Weighted Anderson clusters for the spin-½ Heisenberg chain with four-spin exchange

Each site n ∈ ℤ has a spin Sₙ of length ½ (ħ = 1), and

H = Σₙ [Sₙ·Sₙ₊₁ − 0.4 (Sₙ·Sₙ₊₁)(Sₙ₊₂·Sₙ₊₃)].

Bound the ground-state energy per site, e, by sharing each coupling among its copies in a finite cluster, equally and then optimally.

Gaps come from the printed, rounded bounds.

If the translates of K add up to H, then e is at least K's lowest level. All bounds are verified and rounded outwards. On S₁…S₄, equal shares give

K = (1/3) (S₁·S₂ + S₂·S₃ + S₃·S₄) − (2/5) (S₁·S₂)(S₃·S₄).

For total spin 0, with S₁ + S₂ of length 0 or 1, the matrix is [[−29/40, √3/12], [√3/12, −1/40]]. The sectors of K begin at −0.754 for total spin 0 (2 multiplets), −0.262 for 1 (3) and 0.225 for 2 (1). So e ≥ −0.754.

The lowest multiplet has ⟨S₁·S₂⟩ = −0.71, ⟨S₂·S₃⟩ = −0.18 and ⟨S₃·S₄⟩ = −0.71. To first order, moving part of a positive coupling to a copy with a higher mean raises the level. Optimizing and rounding gives

K = 0.2 S₁·S₂ + 0.6 S₂·S₃ + 0.2 S₃·S₄ − 0.4 (S₁·S₂)(S₃·S₄).

For total spin 0, with S₁ + S₂ of length 0 or 1, the matrix is [[−21/40, 3√3/20], [3√3/20, −9/40]]. The sectors of K begin at −0.675 for total spin 0, −0.429 for 1 and 0.225 for 2. So e ≥ −0.675.

Matrix-product states of bond dimension χ give e ≤ −0.520 (χ = 2), −0.544 (χ = 4), −0.5479 (χ = 8), −0.5482 (χ = 16) and −0.5483 (χ = 32 to 48). For 10 of the 11 clusters tried, picked by their results, the table has the lower bound with equal shares, that level's total spin, and the bound with optimized shares. A gap is the distance to −0.5483 as a fraction of |e| ≈ 0.5483.

cluster | states | equal shares | total spin | gap | optimized | gap | time
S₁…S₄ | 16 | −0.754 | 0 | 38% | −0.675 | 23% | 0.01 s
S₁…S₅ | 32 | −0.600 | ½ | 9.4% | −0.594 | 8.3% | 0.02 s
S₁…S₆ | 64 | −0.642 | 0 | 17% | −0.594 | 8.3% | 0.02 s
S₁…S₇ | 128 | −0.586 | ½ | 6.9% | −0.573 | 4.5% | 0.04 s
S₁…S₈ | 256 | −0.610 | 0 | 11% | −0.573 | 4.5% | 0.1 s
S₁…S₉ | 512 | −0.579 | ½ | 5.6% | −0.564 | 2.9% | 0.2 s
S₁…S₁₀ | 1024 | −0.594 | 0 | 8.3% | −0.564 | 2.9% | 0.5 s
S₁…S₁₁ | 2048 | −0.574 | ½ | 4.7% | −0.559 | 2.0% | 0.6 s
S₁…S₁₂ | 4096 | −0.585 | 0 | 6.7% | −0.559 | 2.0% | 5 s
S₁…S₁₃ | 8192 | −0.571 | ½ | 4.1% | −0.5561 | 1.4% | 3 s

So −0.5561 ≤ e ≤ −0.5483. The lower bound comes from the row S₁…S₁₃, by a separate certificate that is not printed. Optimized, S₁…S₉ already beats the −0.571 of 13 spins with equal shares. On S₁…S₁₁ optimizing gains 0.015. With the rest kept equal, reweighting Sₙ·Sₙ₊₁ alone recovers 99% of the unrounded gain; (Sₙ·Sₙ₊₁)(Sₙ₊₂·Sₙ₊₃) alone, 74% (separate gains need not add up).

On S₁…S₁₃, the rounded shares below, listed from left to right, prove e ≥ −0.5568. This cluster's −0.5561 in the table above uses the shares before rounding. At the optimum, some state of the lowest level gives all copies of a term one mean. The means are uncertified.

term | copies' means at equal shares | new shares | common mean at the optimum | trial state
Sₙ·Sₙ₊₁ | −0.62, −0.32, −0.54, −0.37, −0.48, −0.42, −0.42, −0.48, −0.37, −0.54, −0.32, −0.62 | 0.01, 0.04, 0.06, 0.11, 0.13, 0.15, 0.15, 0.13, 0.11, 0.06, 0.04, 0.01 | −0.445 | −0.441
(Sₙ·Sₙ₊₁)(Sₙ₊₂·Sₙ₊₃) | 0.40, 0.18, 0.33, 0.22, 0.27, 0.27, 0.22, 0.33, 0.18, 0.40 | −0.02, −0.03, −0.04, −0.05, −0.06, −0.06, −0.05, −0.04, −0.03, −0.02 | 0.276 | 0.268

Periodic rings have the uncertified energies per site −0.5560 for 14 sites (inside [−0.5561, −0.5483]), −0.5353 for 15 (above) and −0.5542 for 16 (inside).

With coupling J on (Sₙ·Sₙ₊₁)(Sₙ₊₂·Sₙ₊₃), the cluster S₁…S₄ has these rounded best shares. The upper bounds use χ ≤ 16.

J | equal-share bound | shares of Sₙ·Sₙ₊₁ | e ≥ | e ≤
−0.2 | −0.646 | 0.25, 0.5, 0.25 | −0.591 | −0.495
−0.6 | −0.863 | 0.2, 0.6, 0.2 | −0.766 | −0.602
−0.8 | −0.973 | 0.1, 0.8, 0.1 | −0.861 | −0.656
−1.2 | −1.194 | 0.1, 0.8, 0.1 | −1.025 | −0.766